Choosing N-representability conditions beyond P, Q and G: 8 electrons in 8 orbitals of the cation [CH+]=C=C1CS1 with its C2–C3 bond stretched to 3.25 Å

The cation C₄H₃S⁺ (SMILES [CH+]=C=C1CS1, with its heavy atoms numbered from the left), with its C2–C3 bond stretched from 1.36 to 3.25 Å. Its heavy atoms lie in the xy plane. Bond lengths in Å: C1–C2 1.21; C3–S 1.64. We keep 8 electrons in 8 atom-centred combinations of RHF/6-31G orbitals, and freeze the other 34. They are 1 = sp(C2→C3), 2 = sp(C3→C2), 3 = pz(C3), 4 = pz(S), 5 = pz(C1), 6 = pz(C2), 7 = p(C1), 8 = p(C2).

H = Σ h_pq E_pq + ½ Σ (pq|rs)(E_pq E_rs − δ_qr E_ps), where E_pq = a_p†a_q + b_p†b_q, and a and b annihilate up and down electrons. Our bounds are for this finite model, defined by these rounded integrals, with h_pq = h_qp, (pq|rs) = (qp|rs) = (rs|pq) and all others zero. All energies are in millihartree.
h11 = −2693, h22 = −2485, h33 = −2220, h44 = −1884, h55 = −2279, h66 = −2604, h77 = −2279, h88 = −2604, h12 = −65, h17 = 2, h18 = −2, h27 = 1, h28 = −1, h34 = −90, h35 = 2, h45 = −1, h46 = 1, h56 = −160, h78 = −159
(11|11) = 589, (11|22) = 242, (11|33) = 210, (11|44) = 151, (11|55) = 273, (11|66) = 527, (11|77) = 273, (11|88) = 527, (22|22) = 658, (22|33) = 559, (22|44) = 238, (22|55) = 134, (22|66) = 192, (22|77) = 134, (22|88) = 192, (33|33) = 625, (33|44) = 275, (33|55) = 116, (33|66) = 160, (33|77) = 116, (33|88) = 160, (44|44) = 489, (44|55) = 88, (44|66) = 112, (44|77) = 88, (44|88) = 112, (55|55) = 641, (55|66) = 349, (55|77) = 574, (55|88) = 340, (66|66) = 644, (66|77) = 340, (66|88) = 577, (77|77) = 641, (77|88) = 348, (88|88) = 644
(12|12) = 3, (13|13) = 2, (14|14) = 2, (15|15) = 2, (16|16) = 47, (17|17) = 2, (18|18) = 47, (23|23) = 86, (24|24) = 1, (25|25) = 1, (27|27) = 1, (34|34) = 3, (56|56) = 5, (57|57) = 34, (58|58) = 1, (67|67) = 1, (68|68) = 34, (78|78) = 5
(11|12) = −15, (11|17) = 1, (11|34) = −1, (11|36) = −1, (11|56) = −13, (11|78) = −13, (22|12) = −11, (22|18) = 1, (22|34) = −11, (22|36) = −1, (22|56) = −2, (22|78) = −2, (33|12) = −3, (33|18) = 1, (33|34) = −8, (33|35) = 1, (33|36) = −2, (33|56) = −1, (33|78) = −1, (44|12) = −1, (44|18) = −1, (44|34) = −1, (55|12) = −3, (55|17) = 1, (55|18) = −1, (55|36) = −1, (55|56) = −7, (55|78) = −6, (66|12) = −14, (66|36) = −2, (66|56) = −7, (66|78) = −6, (77|12) = −3, (77|17) = 1, (77|18) = −1, (77|36) = −1, (77|56) = −6, (77|78) = −7, (88|12) = −14, (88|18) = 1, (88|36) = −1, (88|56) = −6, (88|78) = −7
(12|34) = 1, (12|56) = 1, (12|78) = 1, (13|23) = 7, (14|23) = 1, (15|16) = −6, (16|23) = 3, (16|68) = 1, (17|18) = −6, (23|24) = −5, (56|78) = 3, (57|68) = 4, (58|67) = 1

How cheaply can we bound the energy E of the lowest singlet to within 7? The variational 2-RDM (two-electron reduced density matrix) lower bound, or bootstrap, is a semidefinite program. Its unknowns are the one- and two-body moments (expectation values), and it minimizes ⟨H⟩ under conditions that the true state meets. The moments that it finds, the minimizer, need not be those of any state. They can be taken real, and averaged over spin rotations and the changes of orbitals' signs that leave H unchanged. We start with the sum rules ⟨N⟩ = 8, ⟨E_pq N⟩ = 8⟨E_pq⟩ and ⟨S²⟩ = 0, and with ⟨O†O⟩ ≥ 0 for every O that removes two electrons (the P condition), adds two (Q) or moves one (G). At each step we try further conditions, going on to larger ones, up to a limit, if none gains much. We shortlist them by their results, and from that list keep the cheapest that meets the target, or else the cheapest that gains at least three quarters as much as the best.

For orbital 1, say, α1 = a1†a1, β1 = b1†b1, α1′ = 1 − α1, n1 = E11, m1 = 2 − n1, q1 = n1 − 1, S1 is its spin, and s1 projects on single occupation. A configuration lists the number of electrons in each orbital. The upper bound comes from a truncated configuration-interaction (CI) trial state, here CI with a fixed number of electrons in each group of orbitals (2 in {1,2}, 2 in {3,4}, 2 in {5,6}, 2 in {7,8}), at −12605.24. Its main configurations, with their weights rounded down, are 11111111 15.4%, 02021111 9.3%, 11021111 9.0%, 02111111 6.7%, 11112011 3.7%, 11111120 3.7%. We build several such states with the help of full CI, which is affordable here, and pick one with a small error. Full CI also guides the search, by showing how much is left to gain. Numbers are computed in floating point unless they are called proved. Proved bounds are rounded outwards. Unproved energies and gains can be off by 1 in their last digit, as we round them so that they add up. Working uses the printed numbers, an expectation value given without working uses the unrounded moments, and a 0 may be a small number rounded.

Step 1. P, Q and G give −12637.44, which leaves a gap of 32.20. We show a few of the moments, rounded, in units of 10⁻³. We mostly pick ones that differ a lot from the trial state's, or that a test below depends on.
moment | meaning | trial state | minimizer
q1 | excess electrons in sp(C2→C3) | −373 | −291
q6 | excess electrons in pz(C2) | 43 | 2
q8 | excess electrons in p(C2) | 43 | 2
s1 | sp(C2→C3) singly occupied | 584 | 655
S1·S5 | spin correlation of sp(C2→C3) and pz(C1) | −32 | −89
S1·S7 | spin correlation of sp(C2→C3) and p(C1) | −32 | −91
E32² | a pair from sp(C3→C2) to pz(C3) | 0 | −107
Against the trial state, the minimizer changes the terms of H that move no electrons by −70.8. Among the others, it saves most on moving a pair from sp(C3→C2) to pz(C3) (−9.2).

To find the numbered tests, we scan thousands of simple inequalities at the minimizer, and pick a few that it breaks, favouring short ones with a large estimated gain.

(1) An odd number of electrons in pz(C1), pz(C2), p(C1) and p(C2) leaves a net spin. With Y = q5 + q6 + q7 + q8 + 1 and T = S5 + S6 + S7 + S8, Y + 2Tz is odd, so its square is at least 1, and averaging over rotations gives 3Y² + 4T² ≥ 3.
⟨Y²⟩ = ⟨5 + 2 q5 + 2 q6 + 2 q7 + 2 q8 − s5 − s6 − s7 − s8 + 2 q5q6 + 2 q5q7 + 2 q5q8 + 2 q6q7 + 2 q6q8 + 2 q7q8⟩ = 5000 + 2(−58) + 2(2) + 2(−57) + 2(2) − 663 − 657 − 664 − 658 + 2(−325) + 2(−100) + 2(95) + 2(94) + 2(−98) + 2(−324) = 820
⟨T²⟩ = ⟨¾ s5 + ¾ s6 + ¾ s7 + ¾ s8 + 2 S5·S6 + 2 S5·S7 + 2 S5·S8 + 2 S6·S7 + 2 S6·S8 + 2 S7·S8⟩ = ¾(663) + ¾(657) + ¾(664) + ¾(658) + 2(−464) + 2(47) + 2(−54) + 2(−54) + 2(44) + 2(−465) = 89.5
⟨3Y² + 4T² − 3⟩ = 3(820) + 4(89.5) − 3000 = −182, which is impossible. The trial state gives 51. Mixing in 182/233 ≈ 78% of the trial state would repair it, so alone it can close at most that much of the gap.

Erdahl's T1 condition is ⟨O†O + OO†⟩ ≥ 0 for any sum O of products of three annihilators. The three-body terms cancel.
(2) This tests the amplitude for moving two electrons from sp(C2→C3) and sp(C3→C2) to pz(C3) with the T1 operators u = a1b1a2, v = a1a3b3 and w = a2a8b8, writing (u,v) for ⟨u†v + vu†⟩.
(u,u) = ⟨α1β1α2 + α1′β1′α2′⟩ = ⟨½ − ½ s1 + ½ q1q2⟩ = 500 − ½(655) + ½(−361) = −8, which is already impossible
(v,v) = ⟨α1α3β3 + α1′α3′β3′⟩ = ⟨½ − ½ s3 + ½ q1q3⟩ = 500 − ½(538) + ½(211) = 336.5
(w,w) = ⟨α2α8β8 + α2′α8′β8′⟩ = ⟨½ − ½ s8 + ½ q2q8⟩ = 500 − ½(658) + ½(38) = 190
(u,v) = ⟨−a3†b3†b1a2⟩ = ⟨−½ E31E32⟩ = −½(−81) = 40.5
(u,w) = ⟨a8†b8†b1a1⟩ = ⟨½ E81²⟩ = ½(−31) = −15.5
(v,w) = 0
For O = 12u − v + w, (O,O) = 144(−8) + 336.5 + 190 − 24(40.5) + 24(−15.5) − 2(0) = −1969.5, which is impossible. The trial state gives 542.

(3) X = q1 + q2, the electrons in sp(C2→C3) and sp(C3→C2) less 2, takes integer values, so X² ≥ X.
⟨X⟩ = ⟨q1 + q2⟩ = −291 + 356 = 65
⟨X²⟩ = ⟨2 − s1 − s2 + 2 q1q2⟩ = 2000 − 655 − 604 + 2(−361) = 19
⟨½X(X − 1)⟩ = ½(19) − ½(65) = −23, which is impossible. The trial state gives 0.

T2 is like T1, but for products of a creator followed by two annihilators. T2′ extends T2 by letting each of its two squares add its own single annihilators, on any of the same orbitals, to O. Braces limit O to some orbitals. Three sets in braces give the orbitals for each of O's three factors. Doublet or quartet limits O to that spin. We can ask that a few orbitals have a positive reduced density matrix, with only the electron numbers and spins that the other orbitals can complete. Its higher moments are new unknowns, shared with any other condition on those orbitals.
A condition's cost is its number of Lagrange multipliers: one for an equation or inequality, and r(r + 1)/2 for each spin block with r rows, which makes 6304 for P, Q and G. Its least eigenvalue is that of its matrix at the current minimizer, in the moments' units, with a row for each distinct product of operators. Its gain is the rise in the bound when we add it and solve again. A density matrix has a row for each allowed state. Higher moments are chosen to make the least eigenvalue as large as possible, even where kept conditions share them.
To search for good orbitals for a type of condition, we estimate the gains of many choices, solve with up to three of the most promising, and list the best. Other candidates may just take the orbitals of a numbered test. In all we solve with 16 conditions, and list 11.
condition | cost | least eigenvalue | gain
(1) alone | 1 | – | 1.05
(2) with any coefficients | 6 | −14 | 0.68
density matrix of {1,2} | 15 | −4.3 | 0.74
(3) for every choice of orbitals | 28 | – | 0.53
T2′ on {1,2} | 81 | 1.3 | 0.00
T1 on {1,2,3,8} | 220 | −28 | 2.14
quartet T2 on {1,2,3,4} | 300 | −17 | 2.78
T1 on {1,2,3,4,6} | 875 | −31 | 10.24
quartet T2 on {1,2,3,4,5,7,8}†{1,3,4}{2,3,4} | 903 | −17 | 3.11
density matrix of {1,2,3,4} | 945 | −0.67 | 15.44
density matrix of {5,6,7,8} | 945 | −0.18 | 6.94
We keep the density matrix of {1,2,3,4}, and the gap falls to 16.76.

Step 2.
moment | meaning | trial state | minimizer
q8 | excess electrons in p(C2) | 43 | 23
S1·S5 | spin correlation of sp(C2→C3) and pz(C1) | −32 | −66
S1·S7 | spin correlation of sp(C2→C3) and p(C1) | −32 | −67
E32² | a pair from sp(C3→C2) to pz(C3) | 0 | −77
E87n8 | an electron from p(C1) to p(C2), times electrons in p(C2) | 488 | 467

(4) X = −q7 − q8, or 2 less the electrons in p(C1) and p(C2), takes integer values, so X² ≥ X.
⟨X⟩ = ⟨−q7 − q8⟩ = −(−50) − 23 = 27
⟨X²⟩ = ⟨2 − s7 − s8 + 2 q7q8⟩ = 2000 − 651 − 642 + 2(−346) = 15
⟨½X(X − 1)⟩ = ½(15) − ½(27) = −6, which is impossible. The trial state gives 0.

(5) This tests the amplitude for moving an electron from p(C1) to p(C2) with the T1 operators u = a7b7a8, v = a7a8b8 and w = a1b1a7.
(u,u) = ⟨α7β7α8 + α7′β7′α8′⟩ = ⟨½ − ½ s7 + ½ q7q8⟩ = 500 − ½(651) + ½(−346) = 1.5
(v,v) = ⟨α7α8β8 + α7′α8′β8′⟩ = ⟨½ − ½ s8 + ½ q7q8⟩ = 500 − ½(642) + ½(−346) = 6
(w,w) = ⟨α1β1α7 + α1′β1′α7′⟩ = ⟨½ − ½ s1 + ½ q1q7⟩ = 500 − ½(575) + ½(47) = 236
(u,v) = ⟨b8†b7 − b8†b7α7 − b8†b7α8⟩ = ⟨−½ E87n8 + ½ E87m7⟩ = −½(467) + ½(475) = 4
(u,w) = ⟨−a8†b7†b1a1⟩ = ⟨−½ E71E81⟩ = −½(−33) = 16.5
(v,w) = ⟨a8†b8†b1a1⟩ = ⟨½ E81²⟩ = ½(−54) = −27
For O = 7u − 6v − w, (O,O) = 49(1.5) + 36(6) + 236 − 84(4) − 14(16.5) + 12(−27) = −365.5, which is impossible. The trial state gives 229.

We solve with 14 conditions, and list 9.
condition | cost | least eigenvalue | gain
density matrix of {7,8} | 15 | −0.75 | 0.10
T1 on {1,7,8} | 37 | −4.7 | 0.12
quartet T2 on {1,2,7,8} | 300 | −6.7 | 0.34
T1 on {1,2}{6,8}{5,6,7} | 308 | −9.0 | 2.20
(5) for every choice of orbitals | 336 | – | 0.21
T2′ on {1,7,8} | 606 | −1.6 | 0.09
T1 on {1,2,3,4,6} | 875 | −5.0 | 0.26
density matrix of {1,6,7,8} | 945 | −0.12 | 2.07
quartet T2 on {1,6,8}†{1,5,6,7,8}{2,5,6,7,8} | 1035 | −4.5 | 0.59
The last addition has cut the gain of T1 on {1,2,3,4,6} from 10.24 to 0.26. We keep T1 on {1,2}{6,8}{5,6,7}, and the gap falls to 14.56.

Step 3. The unit is now 10⁻⁴.
moment | meaning | trial state | minimizer
s7 | p(C1) singly occupied | 6385 | 6523
S1·S7 | spin correlation of sp(C2→C3) and p(C1) | −322 | −481
S6·S7 | spin correlation of pz(C2) and p(C1) | −369 | −517
E32² | a pair from sp(C3→C2) to pz(C3) | 0 | −774
E81E72 | electrons from sp(C2→C3) to p(C2) and from sp(C3→C2) to p(C1) | 0 | 410

(6) This tests the amplitude for moving two electrons from sp(C3→C2) and p(C1) to sp(C2→C3) and p(C2) with the T1 operators u = a7b7a8, v = a1b1a8, w = a1b2a7 and x = b1a2a8.
(u,u) = ⟨α7β7α8 + α7′β7′α8′⟩ = ⟨½ − ½ s7 + ½ q7q8⟩ = 11
(v,v) = ⟨α1β1α8 + α1′β1′α8′⟩ = ⟨½ − ½ s1 + ½ q1q8⟩ = 1871
(w,w) = ⟨α1β2α7 + α1′β2′α7′⟩ = ⟨¼ + ¼ q1q2 + ¼ q1q7 + ¼ q2q7 − ⅓ S1·S2 + ⅓ S1·S7 − ⅓ S2·S7⟩ = 2520
(x,x) = ⟨β1α2α8 + β1′α2′α8′⟩ = ⟨¼ + ¼ q1q2 + ¼ q1q8 + ¼ q2q8 − ⅓ S1·S2 − ⅓ S1·S8 + ⅓ S2·S8⟩ = 2495
(u,v) = ⟨a7†b7†b1a1⟩ = ⟨½ E71²⟩ = −59
(u,w) = ⟨−a8†b7†b2a1⟩ = ⟨−⅙ E71E82 − ⅓ E81E72⟩ = −219
(u,x) = ⟨−a7†b7†b1a2⟩ = ⟨−½ E71E72⟩ = −135
(v,w) = ⟨a8†b1†b2a7⟩ = ⟨⅓ E12E87 + ⅙ E82E17⟩ = 1579
(v,x) = ⟨a2†a1 − a2†a1β1 − a2†a1α8⟩ = ⟨−⅙ E21 + ½ E21m1 − ⅙ E21q8 + ⅙ E81E28⟩ = 1069
(w,x) = 0
For O = 9u − 2v + 2w + x, (O,O) = 81(11) + 4(1871) + 4(2520) + 2495 − 36(−59) + 36(−219) + 18(−135) − 8(1579) − 4(1069) + 4(0) = −4148, which is impossible. The trial state gives 2994.

We solve with 26 conditions, and list 12. From a long list like this one we also drop some at random, but never the best of all.
condition | cost | least eigenvalue | gain
T1 on {1,7}{2,8}{1,2,7} | 115 | −66 | 0.30
T1 on {1,2,7,8} | 220 | −89 | 0.61
quartet T2 on {1,2,7,8} | 300 | −62 | 0.12
T1 on {1,7,8}{1,7,8}{1,5,6,7} | 379 | −44 | 0.40
quartet T2 on {1,2,5,6,7,8}†{1,7,8}{6,7,8} | 666 | −40 | 0.27
density matrix of {1,6,7,8} | 945 | −1.5 | 1.26
density matrices of {1,5,6,7} and {1,6,7,8} | 1890 | −1.5 | 4.02
T1 on {1,2,5,7}{1,2,6,8}{2,5,6,7,8} | 2421 | −92 | 1.60
T1 on {1,3,5,6,7,8} | 2695 | −69 | 1.66
quartet T2 on {1,5,6,7,8}†{1,5,6,8}{2,3,5,6,7,8} | 4095 | −64 | 1.79
doublet T1 on {1,2,3,5,6,7,8} | 6328 | −121 | 2.75
T1 on {1,2,3,5,6,7,8} | 6958 | −121 | 2.77
We keep the density matrices of {1,5,6,7} and {1,6,7,8}, and the gap falls to 10.54.

Step 4.
moment | meaning | trial state | minimizer
q1q4 | excess electrons in sp(C2→C3) times excess electrons in pz(S) | −2166 | −2314
S3·S8 | spin correlation of pz(C3) and p(C2) | −56 | 19
S4·S8 | spin correlation of pz(S) and p(C2) | 46 | −50
E32² | a pair from sp(C3→C2) to pz(C3) | 0 | −715
E21E63 | electrons from sp(C2→C3) to sp(C3→C2) and from pz(C3) to pz(C2) | 0 | 1266
Against the trial state, the minimizer changes the terms of H that move no electrons by −10.4. Among the others, it saves most on moving a pair from sp(C3→C2) to pz(C3) (−6.1).

(7) This tests the amplitude for moving two electrons from sp(C2→C3) and pz(C3) to sp(C3→C2) and pz(C2) with the T1 operators u = a1a3a4 and v = a2a4a6.
(u,u) = ⟨α1α3α4 + α1′α3′α4′⟩ = ⟨¼ + ¼ q1q3 + ¼ q1q4 + ¼ q3q4 + ⅓ S1·S3 + ⅓ S1·S4 + ⅓ S3·S4⟩ = 2500 + ¼(2215) + ¼(−2314) + ¼(−4716) + ⅓(−537) + ⅓(441) + ⅓(−3778) ≈ 4.9
(v,v) = ⟨α2α4α6 + α2′α4′α6′⟩ = ⟨¼ + ¼ q2q4 + ¼ q2q6 + ¼ q4q6 + ⅓ S2·S4 + ⅓ S2·S6 + ⅓ S4·S6⟩ = 2500 + ¼(2300) + ¼(509) + ¼(474) + ⅓(−552) + ⅓(−369) + ⅓(−6) ≈ 3012
(u,v) = ⟨−a2†a6†a3a1⟩ = ⟨−⅙ E21E63 + ⅙ E61E23⟩ = −⅙(1266) + ⅙(−603) = −311.5
For O = 14u + v, (O,O) = 196(4.9) + 3012 + 28(−311.5) ≈ −4750, which is impossible. The trial state gives 3114. So alone it can close at most 4750/7864 ≈ 60% of the gap.

We solve with 11 conditions, and list 8.
condition | cost | least eigenvalue | gain
(7) alone | 1 | – | 0.21
T1 on {4}{1,2}{3,6} | 46 | −39 | 0.30
density matrices of {1,2,5}, {3,4,7}, {3,5,6} and {4,5,6} | 420 | −3.5 | 0.29
density matrix of {1,2,3,6} | 945 | −1.0 | 0.91
quartet T2 on {1,2,3,4,6,8} | 4095 | −55 | 1.04
doublet T1 on {1,2,3,4,5,6,7} | 6328 | −90 | 1.06
quartet T2 on {1,2,3,4,5,7,8}†{1,3,4,5,6,8}{2,3,4,5,6,8} | 10878 | −85 | 1.23
all of T1 | 15792 | −104 | 1.67
We keep all of T1, and the gap falls to 8.87.

Step 5.
moment | meaning | trial state | minimizer
q4q5 | excess electrons in pz(S) times excess electrons in pz(C1) | −284 | −499
S3·S8 | spin correlation of pz(C3) and p(C2) | −56 | −3
S4·S8 | spin correlation of pz(S) and p(C2) | 46 | 1
E32² | a pair from sp(C3→C2) to pz(C3) | 0 | −690
E81² | a pair from sp(C2→C3) to p(C2) | 0 | −209

We solve with 8 conditions, and list 7.
condition | cost | least eigenvalue | gain
density matrix of {1,5,7,8} | 945 | −0.19 | 0.45
T2′ on {1,2,3,5,7} | 10455 | −47 | 0.87
quartet T2 on {1,2,3,5,6,7,8} | 10878 | −16 | 0.15
quartet T2 on {1,2,3,4,5,7,8}†{1,3,4,5,6,8}{2,3,4,5,6,8} | 10878 | −19 | 0.19
quartet T2 | 25200 | −26 | 0.34
T2′ on {1,2,3,4,5,7} | 30201 | −79 | 1.84
T2′ on {1,2,3,4,6,8}†{2,3,4,5}{1,2,4,6,8} | 31818 | −74 | 1.44
We keep T2′ on {1,2,3,4,5,7}, and the gap falls to 7.03.

Step 6.
moment | meaning | trial state | minimizer
S1·S2 | spin correlation of sp(C2→C3) and sp(C3→C2) | −4220 | −4064
S3·S6 | spin correlation of pz(C3) and pz(C2) | −55 | −138
S4·S6 | spin correlation of pz(S) and pz(C2) | 46 | 96
E32² | a pair from sp(C3→C2) to pz(C3) | 0 | −695
E61² | a pair from sp(C2→C3) to pz(C2) | 0 | −217

condition | cost | least eigenvalue | gain
T2′ on {1,5,6,7,8} | 10455 | −24 | 0.33
quartet T2 | 25200 | −25 | 0.23
T2′ on {1,2,3,4,6,8}†{2,3,4,5}{1,2,4,6,8} | 31818 | −29 | 0.10
We keep T2′ on {1,5,6,7,8}, and the gap falls to 6.70.

These six additions cost 59591, and meet the target. Leaving out each addition in turn would lose 0.24, 0.00, 0.66, 0.49, 1.71 and 0.33. So the density matrix of {1,2,3,4}, the costliest that the target can spare, could now be dropped, which would save 945 and leave a gap of 6.94. For comparison, P, Q and G would leave 16.37 with all of T1 at a cost of 15792, or 6.31 with all of T2′ at a cost of 164856.

For the conditions that we kept, the Lagrange multipliers write H as a constant plus terms with nonnegative expectation values (a sum-of-squares certificate, too long to print). Rounding them and the trial state, checking in exact arithmetic and rounding the result outwards proves −12611.94 ≤ E ≤ −12605.24.
Evaluating the certificate in the trial state shows where the remaining gap is, rounded so as to add up: 0.40 in P, 0.11 in Q, 0.77 in G, 0.94 in the density matrix of {1,2,3,4}, 0.87 in the density matrices of {1,5,6,7} and {1,6,7,8}, 1.52 in all of T1, 1.64 in T2′ on {1,2,3,4,5,7} and 0.45 in T2′ on {1,5,6,7,8}. The other condition has under 0.01. Full CI gives −12609.86, so 4.62 of the gap is the trial state's own error.